⁴⁴Ti in the d3/2–f7/2 shell model with a quadrupole force

⁴⁴Ti is modelled as six protons and six neutrons outside an inert ³²S core, in the finite basis of the orbits 0d3/2 and 0f7/2 at ε = 0 and 2.9 MeV. They interact only through the force −0.07 MeV·(r₁r₂/b²)² P₂(cos θ₁₂) between distinct nucleons, for oscillator orbitals of length b. Bound the ground-state energy E, the lowest of 65,636 levels.

After allowing for any numerical error, bounds are rounded outwards (lower ones down, upper ones up). Gaps come from the printed numbers.

Diagonal elements of the interaction V, in MeV:
d3/2–d3/2, J = 0…3: −0.172, −0.034, 0.103, −0.034
d3/2–f7/2, J = 2…5: −0.158, 0.052, 0.137, −0.073 (T = 0) and −0.158, 0.052, 0.137, −0.073 (T = 1)
f7/2–f7/2, J = 0…7: −0.338, −0.273, −0.158, −0.016, 0.113, 0.177, 0.113, −0.158
Between J = 0 pairs in d3/2, f7/2, V ≈ [−0.172, 0; 0, −0.338].

Average over all determinants of protons (d3/2)⁴ (f7/2)², neutrons (d3/2)⁴ (f7/2)². Pair counts times means of the unrounded V, isospin 0 then 1, are 10·(−0.034) + 18·0.057 for d3/2–d3/2 and 2.25·(−0.037) + 3.75·0.048 for f7/2–f7/2, with a mean of 0 for the other 32 pairs. With Σε = 11.6, this centroid gives E ≤ 12.39.

H is the sum over 66 pairs of V + (ε₁ + ε₂)/11, whose lowest eigenvalues, with their (J, T), are at least −0.172 (0⁺, 1), −0.035 (1⁺, 0), −0.035 (3⁺, 0) and 0.102 (2⁺, 1). So E ≥ 66·(−0.172) ≥ −11.36. By Yang's bound one pair state holds at most 12·14/(2·24) = 7/2 pairs, so filling the multiplets gives E ≥ (21/2)·(−0.172) + (21/2)·(−0.035) + (49/2)·(−0.035) + (41/2)·0.102 ≥ −0.94.

Minimizing ⟨H⟩ over two-body density matrices that obey necessary conditions gives a lower bound. Coupled to good angular momentum, the matrix has 24 entries. D, Q and G require ⟨O†O⟩ ≥ 0 for O = aa, a†a† and a†a, and T1 and T2 require ⟨O†O + OO†⟩ ≥ 0 for a†a†a† and a†a†a, in blocks labelled by the rank, parity and isospin of O. Where a row's optimum clearly violates a block not yet imposed, one is named.
conditions | blocks, largest size | E ≥ | gap | violated eigenvalue | time
D | 16, 2 | −11.320 | 1637% | G(1⁺, 0): −15 | 10 ms
DQ | 32, 2 | 4.576 | 472% | G(1⁺, 0): −5.0 | 20 ms
DG | 40, 2 | 10.900 | 9.2% | T2(9/2⁻, 1/2): −0.061 | 40 ms
DQG | 56, 2 | 10.900 | 9.2% | T2(9/2⁻, 1/2): −0.061 | 40 ms
+T1 | 89, 7 | 10.900 | 9.2% | T2(9/2⁻, 1/2): −0.061 | 0.1 s
+T2 | 128, 20 | 10.987 | 2.8% | – | 0.3 s
From above, Hartree–Fock (0.1 s) gives 11.342 and diagonalization in the better parity sector (32,852 states, 3 s) gives 11.025. So 10.987 ≤ E ≤ 11.025 MeV, with the lower bound from the +T2 row, whose own certificate isn't printed. Gaps to that upper bound are shares of 1.365 MeV, the trial state's gain below the centroid.

In the trial state, the DQG certificate's squares make up its gap of 0.125 MeV (G 74%, D 26%). Of its 24 G blocks, these matter most. Listed, from unrounded values, are the lowest eigenvalue at the DQ optimum, the MeV lost if the block is dropped, and its squares' value in the trial state.
block | eigenvalue | loss | value
(3⁺, 0) | −5.00 | 0.079 | 0.08
(0⁺, 1) | 2.33 | 0.037 | <0.001

The orbits' occupations (uncertified), and the number of pairs in the fullest J = 0 isotriplet, with I the total spin:
optimum | d3/2 | f7/2 | pairs | ⟨I²⟩
DQ | 4.00 | 8.00 | 44.00 | −1410.0
DQG | 8.00 | 4.00 | 3.00 | 8.2
+T1 | 8.00 | 4.00 | 3.00 | 8.2
+T2 | 8.00 | 4.00 | 3.00 | 0.0
Hartree–Fock | 8.00 | 4.00 | 3.00 | 14.0
diagonalization | 8.00 | 4.00 | 3.00 | 0.0

With ⟨H⟩ ≤ 11.03 added, the last rung proves that the lowest state has, on average, 7.97 to 8.00 nucleons in d3/2 and 3.99 to 4.03 in f7/2.